Weighted clusters for the spin-1/2 Heisenberg model on a bond-depleted body-centred cubic lattice, J = (1, 1, 1, 1)

Spins 1/2 sit on an infinite body-centred cubic lattice with 3/8 of its bonds removed. Its 3D cell has four sites (A1, A2, B1, B2), and A2(−1,−1,0) is A2 shifted by (−1,−1,0) cells. Each cell's ten bonds form four symmetry classes:
class 1, J₁ = 1: A1–A2, A1–A2(−1,−1,0) (making chains)
class 2, J₂ = 1: B1–B2, B1–B2(1,−1,0) (making chains)
class 3, J₃ = 1: A1–B2(−1,0,−1), A1–B2(0,−1,−1), A2–B1, A2–B1(−1,1,0) (making chains)
class 4, J₄ = 1: A1–A2(−1,0,0), A1–A2(0,−1,0) (making chains)
H = Σ J Sᵢ·Sⱼ counts each bond once, with ħ = 1. Bound the ground-state energy per site, e.

Bounds are rounded outwards (lower ones down, upper ones up). Unless stated otherwise, gaps and percentages come from the printed numbers.

Let c₁, c₂, c₃, c₄ be the means of ⟨S·S⟩ over each class. Then e = 0.5 c₁ + 0.5 c₂ + c₃ + 0.5 c₄. Adding angular momenta shows 2c₂ + 2c₃ ≥ −3/2 on a four-arm star (B1, A2, B2, A2(1,−1,0), B2(1,−1,0)) and 2c₁ + 2c₃ + 2c₄ ≥ −2 on a six-arm star (A1, A2, A2(−1,0,0), A2(0,−1,0), A2(−1,−1,0), B2(−1,0,−1), B2(0,−1,−1)). Multiplying by 0.25 and 0.25 and summing gives e ≥ −0.8750.

Any state bounds e from above. These repeat a unit along the given cell vectors, perhaps with commuting or disjoint gates on top, so that interval arithmetic can evaluate them on the infinite lattice.
optimized unit | repeated by | e ≤
four unentangled spins | (1,0,0) (0,1,0) (0,0,1) | −0.625 + 10⁻⁶
four spins with 10 commuting gates exp(−iθSᶻSᶻ), one a bond, in local axes | (1,0,0) (0,1,0) (0,0,1) | −0.7599
one 16-site cluster | (2,−2,0) (1,1,0) (0,0,1) | −0.7154
one 16-site cluster joined by four 4-site gates | (2,−2,0) (1,1,0) (0,0,1) | −0.7630

For Anderson's cluster bound, spread one cell's total couplings, 2 for c₁, 2 for c₂, 4 for c₃ and 2 for c₄, over the matching terms in a cluster, to make an operator W. Averaged over its symmetry copies, ⟨W⟩ = 4e in the ground state, so e ≥ λ/4 for its lowest eigenvalue λ. The weights can be tuned, and other terms added with weights that cancel over equivalent places, since neither changes that average. These are five of 38 clusters tried with tuned weights, each the best trade-off of bound and simplicity in its size range, except IV, picked as a weaker contrast:
I, a class-3 bond with seven of its eight neighbours: A1, B2(−1,0,−1), B1(−1,0,−1), B2(0,−1,−1), A2(−1,0,0), A2(0,−1,0), B1(−2,1,−1), A2, A2(−1,−1,0)
II, a class-3 bond with its eight neighbours and one further site: A1, B2(−1,0,−1), A2(−1,0,0), A1(−1,1,0), B1(−1,0,−1), B2(0,−1,−1), A2(0,−1,0), B1(−2,1,−1), A2(−1,0,−1), A2, A2(−1,−1,0)
III, a square with eight of its ten neighbours and one further site: A1, B2(−1,0,−1), B1(−1,0,−1), B2(0,−1,−1), A2(−1,0,−1), A2(0,−1,−1), A1(0,0,−1), B1(0,−1,−1), B1(−2,1,−1), A2(−1,0,0), A2(0,−1,0), A2, A2(−1,−1,0)
IV, a square with eight of its 14 neighbours and one further site: A1, A2(−1,0,0), B1(−1,0,0), A2(0,−1,0), B2(−1,0,−1), B2(0,−1,−1), B1(−1,0,−1), A1(1,−1,0), A1(−1,1,0), A2, A2(−1,−1,0), B2(−1,0,0), B2(0,−1,0)
V, a square with its ten neighbours and one further site: A1, B2(−1,0,−1), B1(−1,0,−1), B2(0,−1,−1), A2(−1,0,−1), A2(0,−1,−1), A1(0,0,−1), B1(0,−1,−1), B1(−2,1,−1), A2(−1,0,0), A2(0,−1,0), A1(1,−1,0), A1(−1,1,0), A2, A2(−1,−1,0)

The table has certified lower bounds on e, with the number of free weights in brackets. The gap is from a row's best bound to the best trial state's energy, relative to that energy's magnitude, 0.7630.
cluster | sites | bonds by class | equal weights | tuned weights | added pair terms | added four-site terms | gap | seconds
I | 9 | 2+3+2+2 | −0.8851 | −0.8805 (4) | −0.8738 (11) | −0.8738 (72) | 15% | 0.4
II | 11 | 2+3+5+3 | −0.9349 | −0.8568 (8) | −0.8429 (21) | −0.8425 (146) | 10% | 20
III | 13 | 2+4+6+4 | −0.9240 | −0.8511 (4) | −0.8411 (13) | not run | 10% | 2
IV | 13 | 2+4+6+4 | −0.9237 | −0.8618 (4) | −0.8451 (13) | not run | 11% | 2
V | 15 | 2+4+8+6 | −0.9446 | −0.8440 (6) | −0.8360 (21) | not run | 9.6% | 35
On V, tuned weights close 55% of the gap from −0.9446 and added pair terms 4.4%. The 11 sites of II beat the 13 of IV by 0.0026.

Number the sites of V from 1 to 15. Each row's terms share its weight evenly.
for | terms | equal weight | mean in a ground state of that W | tuned weight
c₁ | 1–14, 1–15 | 2 | −0.457 | 2
c₂ | 2–3, 3–4 | 1 | −0.324 | 1.3
c₂ | 2–9, 4–8 | 1 | −0.437 | 0.7
c₃ | 1–2, 1–4 | 1 | −0.196 | 2.8
c₃ | 2–13, 4–12 | 1 | −0.337 | 0.5
c₃ | 3–5, 3–6 | 1 | −0.353 | 0.6
c₃ | 5–9, 6–8 | 1 | −0.440 | 0.1
c₄ | 1–10, 1–11 | 2/3 | −0.184 | 2
c₄ | 5–7, 6–7 | 2/3 | −0.401 | 0
c₄ | 10–13, 11–12 | 2/3 | −0.580 | 0
Equal weights let c₃ be −0.440 on 5–9 but −0.196 on the equivalent 1–2. Tuning gives these two terms the weights 0.050 and 1.4, and both means become −0.338 in a mixture of the tuned W's lowest states. For total Sᶻ = 1/2, 3/2, 5/2, 7/2, 9/2, W's lowest levels are −3.3764, −3.3764, −3.3103, −3.2025, −3.0147, and no other sector goes below the least of them. With these rounded weights, interval Cholesky factorization proves W ≥ −3.3764, so e ≥ −0.8441. The table's −0.8440 comes from a separate certificate, with the weights tuned to seven decimals.

That optimum still tells apart operators that the lattice makes equivalent. Added terms equalize the sets (a), (b) and (c) in turn, each the best of up to four tried, using six of the 15 further free weights.
set | added terms | mean just before its turn | weight
(a) | S·S on 1–3 | 0.213 | −0.625
(a) | S·S on 2–5, 4–6 | 0.227 | 0.149
(a) | S·S on 8–12, 9–13 | 0.248 | 0.476
(b) | S·S on 2–7, 4–7 | −0.209 | 0.029
(b) | S·S on 3–10, 3–11 | −0.233 | −0.002
(b) | S·S on 8–11, 9–10 | −0.288 | −0.027
(c) | S·S on 1–12, 1–13 | 0.236 | −0.587
(c) | S·S on 5–6 | 0.245 | 0.136
(c) | S·S on 10–11 | 0.247 | 0.451
The ten earlier weights are now 2, 1.331, 0.669, 2.71, 0.513, 0.768, 0.009, 2.045, −0.018, −0.027. With this rounding, W ≥ −3.3544, so e ≥ −0.8386, a gain of 0.0055. With unrounded weights, the three steps bring 66.0%, 16.5% and 17.5% of the gain. The table's −0.8360 comes from a separate certificate, with all 21 free weights tuned to seven decimals.

The best lower bound is the table's entry for V with added pair terms, whose certificate isn't printed. So −0.8360 ≤ e ≤ −0.7630, which is 0.1380 to 0.2110 below the unentangled state's −0.625. Quantum Monte Carlo on 1024 sites at temperature 1/40 gives an uncertified −0.7779 ± 0.0001, 80% of the way from the lower bound to the upper.
uncertified mean | optimum of cluster V | best trial state | difference × coefficient in e
c₁ | −0.3230 | −0.2793 | 0.0219
c₂ | −0.3570 | −0.3509 | 0.0031
c₃ | −0.3354 | −0.2988 | 0.0366
c₄ | −0.3211 | −0.2983 | 0.0114
The last column adds up to 0.0730, which is cluster V's gap.

Retuning cluster III, without added terms, at other values of J₂ gives these bounds, beside its uncertified means:
J₂ | e ≥ | c₁ | c₂ | c₃ | c₄
0.25 | −0.7246 | −0.29 | −0.29 | −0.40 | −0.29
0.5 | −0.7635 | −0.30 | −0.33 | −0.39 | −0.30
0.75 | −0.8060 | −0.30 | −0.35 | −0.37 | −0.30
1.25 | −0.8982 | −0.32 | −0.38 | −0.34 | −0.32
1.5 | −0.9467 | −0.32 | −0.39 | −0.33 | −0.32
2 | −1.0473 | −0.33 | −0.41 | −0.31 | −0.33
Used as a trial state at another J₂, the original ground state has energy e + (0.5 c₂)(J₂ − 1), which can't be below that row's bound. Since e ≤ −0.7630, J₂ = 2 gives c₂ ≥ (−1.0473 + 0.7630)/0.5 ≥ −0.569 and J₂ = 0.25 gives c₂ ≤ (−0.7246 + 0.7630)/(−0.375) ≤ −0.102.